Bosons at fillings 1, 3/2 and 6 of the lowest Landau level, with Yukawa repulsion and a contact force

Spinless bosons on the infinite plane are confined to the lowest Landau level, with ν particles per flux quantum. Lengths are in magnetic lengths. The pair potential is v(r) = 0.5 exp(−0.4r)/r, with transform v̂(k) = 0.5 × 2π/√(k² + 0.16). A contact force adds the pseudopotential V₀ = 1. We bound ε, the least interaction energy per particle less the uniform mean field, in this projected model.

Bounds are rounded outwards: lower ones and their terms down, and upper ones (the trial states' energies) up. Gaps and percentages come from the printed numbers.

The guiding centres Rⱼ have a structure factor s = ⟨|Σⱼ exp(ik·Rⱼ)|²⟩/N ≥ 0, averaged over angles and without the mean density's peak. Write x = k² and [f] = ∫s f exp(−x/2) dx. A particle has on average aₘ = 2ν − 2(−1)ᵐ + [Lₘ] ≥ 0 partners of relative angular momentum m, with Laguerre's Lₘ(x). The statistics make aₘ = 0 for odd m. With U = 1 + v̂/(4π), ε = ε₀ + [U]/2, where ε₀ = −½∫U exp(−x/2) dx = −1.234, rounded down. Since s ≥ 0, any W ≤ U has [W] ≤ [U]. A certificate is a W whose moment the constraints bound from below. Interval arithmetic proves each inequality for all x > 0.

ν = 1.
W = −0.196L₁ + 0.025L₃ = −0.171 + 0.121x + 0.075x²/2 − 0.025x³/6 ≤ U

x | 0.5 | 1 | 2 | 4 | 7.4 | 10 | 15
U | 1.308 | 1.232 | 1.170 | 1.123 | 1.091 | 1.078 | 1.064
W | −0.102 | −0.017 | 0.188 | 0.646 | 1.089 | 0.622 | −3.981

So [W] = 0.342 + 0.342ν, and ε ≥ −1.234 + 0.342 = −0.892.

ν = 3/2. Use the same certificate.

So [W] = 0.342 + 0.342ν, and ε ≥ −1.234 + 0.427 = −0.807.

ν = 6. Use the same certificate.

So [W] = 0.342 + 0.342ν, and ε ≥ −1.234 + 1.197 = −0.037.

From above, a condensate with one vortex in each cell of area 2π has ε = νΣU(G²) exp(−G²/2), over nonzero reciprocal vectors. The triangular lattice's first shells, of six each, have G² = 4π/√3 times 1, 3 and 4, where U = 1.092, 1.053 and 1.046. The table sums all shells, unrounded. Laughlin's 1/p state has aₘ = 0 for m < p, so its energy is at most the largest that the constraints then allow.

State | ν = 1 | ν = 3/2 | ν = 6
triangular vortex lattice | 0.18 | 0.27 | 1.05
square vortex lattice | 0.20 | 0.30 | 1.19
domains of Laughlin's 1/2 and a vortex lattice | 0.29 (lattice at ν = 5/4) | 0.52 (lattice at ν = 7/4) | –

Optimized lower bounds follow, first from the pair constraints up to a given m, and last with one group of them left out.

Constraints | ν = 1 | ν = 3/2 | ν = 6 | Time
s ≥ 0 alone | −1.24 | −1.24 | −1.24 | –
m ≤ 1 | −1.24 | −1.24 | −1.24 | 0.01 s
m ≤ 3 | −0.90 | −0.81 | −0.04 | 0.03 s
m ≤ 5 | −0.85 | −0.77 | 0.01 | 0.04 s
m ≤ 7 | −0.85 | −0.77 | 0.01 | 0.06 s
m ≤ 11 | −0.85 | −0.76 | 0.02 | 0.05 s
m ≤ 15 | −0.85 | −0.76 | 0.02 | 0.08 s
m ≤ 19 | −0.85 | −0.76 | 0.02 | 0.09 s
m ≤ 19 without the statistics' zeros | −1.24 | −1.24 | −1.24 | –
m ≤ 19 without aₘ ≥ 0 | −0.89 | −0.80 | −0.02 | –

With gaps relative to |ε₀|:
At ν = 1, −0.85 ≤ ε ≤ 0.18 (83%).
At ν = 3/2, −0.76 ≤ ε ≤ 0.27 (83%).
At ν = 6, 0.02 ≤ ε ≤ 1.05 (83%).

The first amplitudes at the relaxations' optima are uncertified, and 0 means under 0.0005.

m | 0 | 2 | 4 | 6
pseudopotential Vₘ | 1.30 | 0.0536 | 0.0251 | 0.0146
ν = 1: aₘ with pair constraints | 0.72 | 7.38 | 0 | 4.36
in the best trial state | 2.32 | 6.13 | 0 | 8.57
ν = 3/2: aₘ with pair constraints | 1.87 | 10.47 | 0 | 8.32
in the best trial state | 3.48 | 9.20 | 0 | 12.86
ν = 6: aₘ with pair constraints | 12.30 | 38.12 | 0 | 46.07
in the best trial state | 13.92 | 36.79 | 0 | 51.43